Certifying the spin gap of a C₁₂H₁₂ hydrocarbon with one heptagon in the Hubbard model

The molecule is C₁₂H₁₂, with the SMILES C=CC=C1C=CC(=C)C(=C)C=C1. Its 12 carbons, numbered in that order, have one π orbital each, and the 12 bonds are 1–2–…–8, 9–10, 11–12, 4–12, 7–9 and 9–11. The Hamiltonian is H = −t Σ hᵢⱼ + U Σ nᵢ↑nᵢ↓, where hᵢⱼ = Σσ (c†ᵢσ cⱼσ + h.c.) hops along a bond. Here t = 1 and U = 1.5, so energies are in units of t.

For 12 π electrons in this finite lattice model, E(S) is the lowest energy with total spin S. Which spin lies lowest, and by how much?

Bounds are rounded outwards (lower ones down, upper ones up). Gaps and percentages come from the rounded numbers.

The Hückel levels are −2.239, −1.820, −1.356, −1.242, −0.477, −0.298, 0.262, 0.738, 0.879, 1.395, 2.063 and 2.095, so 12 free electrons close a shell below a gap of 0.560. Atom by atom, the frontier orbitals are (0.49, 0.15, −0.45, −0.28, 0.18, 0.33, −0.08, −0.28, −0.08, −0.28, 0.33, 0.18) at −0.298 and (0.45, −0.12, −0.41, 0.23, 0.18, −0.27, −0.11, 0.41, −0.11, 0.41, −0.27, 0.18) at 0.262. The odd ring on atoms 4, 5, 6, 7, 9, 11 and 12 puts the graph outside Lieb's theorem. The table has the first four of the seven possible spins.

S | multiplets | free electrons | E(S) ≤ (Lanczos vector)
0 | 226,512 | −14.86 | −10.937
1 | 382,239 | −14.30 | −10.511
2 | 196,625 | −13.09 | −9.659
3 | 44,044 | −10.97 | −8.017

The trial states suggest Δ = E(1) − E(0) ≈ 0.426, but a positive lower bound on Δ needs a lower bound on E(1) above −10.937. We minimize ⟨H⟩ over moments for which ⟨A†B⟩ is a positive semidefinite matrix, and verify the dual solution in interval arithmetic. The sector enters as ⟨A†Z⟩ = 0 for Z = Σnᵢ − 12 and the total Sᶻ − S and S⁺, which annihilate a multiplet's top state. Moments are averaged over the symmetry (5↔12, 6↔11, 7↔9, 8↔10). Rung 0 draws A and B from 1, cᵢσ, nᵢ, nᵢ↑nᵢ↓, cᵢ↑cᵢ↓ and the spins Sᵢ, and each later rung adds a family, all together with adjoints, spin-rotated images and i ↔ j.

rung | added | moments | seconds | E(0) ≥ | E(1) ≥ | Δ ≥ | Δ ≤
0 | – | 278 and 506 | 0.7 | −14.862 | −14.272 | −3.335 | 4.351
1 | nᵢ↓cᵢ↑ on the 12 atoms | 388 and 726 | 0.9 | −11.327 | −10.970 | −0.033 | 0.816
2 | Sᶻᵢcⱼ↑ + S⁻ᵢcⱼ↓ on the 12 bonds | 774 and 1523 | 4.3 | −11.117 | −10.737 | 0.200 | 0.606
3 | Sᶻᵢcₖ↑ + S⁻ᵢcₖ↓ on the 15 pairs i, k two bonds apart | 1565 and 3248 | 27 | −11.029 | −10.677 | 0.260 | 0.518
4 | c†ᵢσ cⱼσ′ and cᵢσ cⱼσ′ on the 12 bonds | 1956 and 4275 | 52 | −11.026 | −10.669 | 0.268 | 0.515

Rung 2 is the first to prove Δ > 0, and the last bracket is 58% as wide as the expected gap. For the other spins, rung 1 without the condition on S⁺ gives E(S) ≥ −10.041 for all S ≥ 2. So the ground state is a singlet, and these bounds put every other spin at least 0.268 higher. The differences of each rung's two lower bounds, 0.357, 0.380, 0.352 and 0.357 from rung 1 on, are only estimates. At rung 2, a rotation-invariant mixture with only ⟨S²⟩ ≥ 2 has 774 moments and gives E(1) ≥ −11.118, a loss of 0.381. Keeping Sᶻ = 1 but dropping the condition on S⁺ gives −10.737, with no loss at these digits.

Some uncertified moments at rung 4, beside the symmetry-averaged trial states', are:

moment | S = 0, optimum | S = 0, trial | S = 1, optimum | S = 1, trial
⟨Sᶻ₁⟩ | 0.000 | 0.000 | 0.230 | 0.272
⟨Sᶻ₂⟩ | 0.000 | 0.000 | −0.020 | −0.028
⟨Sᶻ₃⟩ | 0.000 | 0.000 | 0.174 | 0.209
⟨Sᶻ₄⟩ | 0.000 | 0.000 | 0.049 | 0.075
⟨Sᶻ₅⟩ | 0.000 | 0.000 | 0.033 | 0.004
⟨Sᶻ₆⟩ | 0.000 | 0.000 | 0.093 | 0.121
⟨Sᶻ₇⟩ | 0.000 | 0.000 | 0.001 | −0.017
⟨Sᶻ₈⟩ | 0.000 | 0.000 | 0.157 | 0.129
⟨h₁₂⟩ | 1.567 | 1.611 | 1.357 | 1.312
⟨h₂₃⟩ | 1.039 | 0.997 | 1.225 | 1.286
⟨h₃₄⟩ | 1.276 | 1.318 | 0.936 | 0.804
⟨h₄₅⟩ | 0.917 | 0.892 | 1.060 | 1.109
⟨h₅₆⟩ | 1.497 | 1.527 | 1.304 | 1.299
⟨h₆₇⟩ | 0.894 | 0.866 | 1.000 | 0.983
⟨h₇₈⟩ | 1.500 | 1.540 | 1.350 | 1.447
⟨h₇₉⟩ | 0.743 | 0.718 | 0.769 | 0.693
electrons per orbital at −0.477 | 1.879 | 1.907 | 1.738 | 1.899
electrons per orbital at −0.298 | 1.833 | 1.886 | 1.213 | 1.024
electrons per orbital at 0.262 | 0.203 | 0.129 | 0.879 | 0.969
electrons per orbital at 0.738 | 0.065 | 0.063 | 0.122 | 0.084

For other values of U the first rungs give these lower bounds on Δ.

U | E(0) ≤ | E(1) ≤ | difference | rung 1 | rung 2
1 | −12.119 | −11.657 | 0.462 | 0.199 | 0.329
2 | −9.880 | −9.484 | 0.396 | −0.251 | 0.080
4 | −6.775 | −6.482 | 0.293 | −0.816 | −0.237
8 | −3.878 | −3.704 | 0.174 | −0.928 | −0.322
16 | −2.020 | −1.929 | 0.091 | −0.625 | −0.206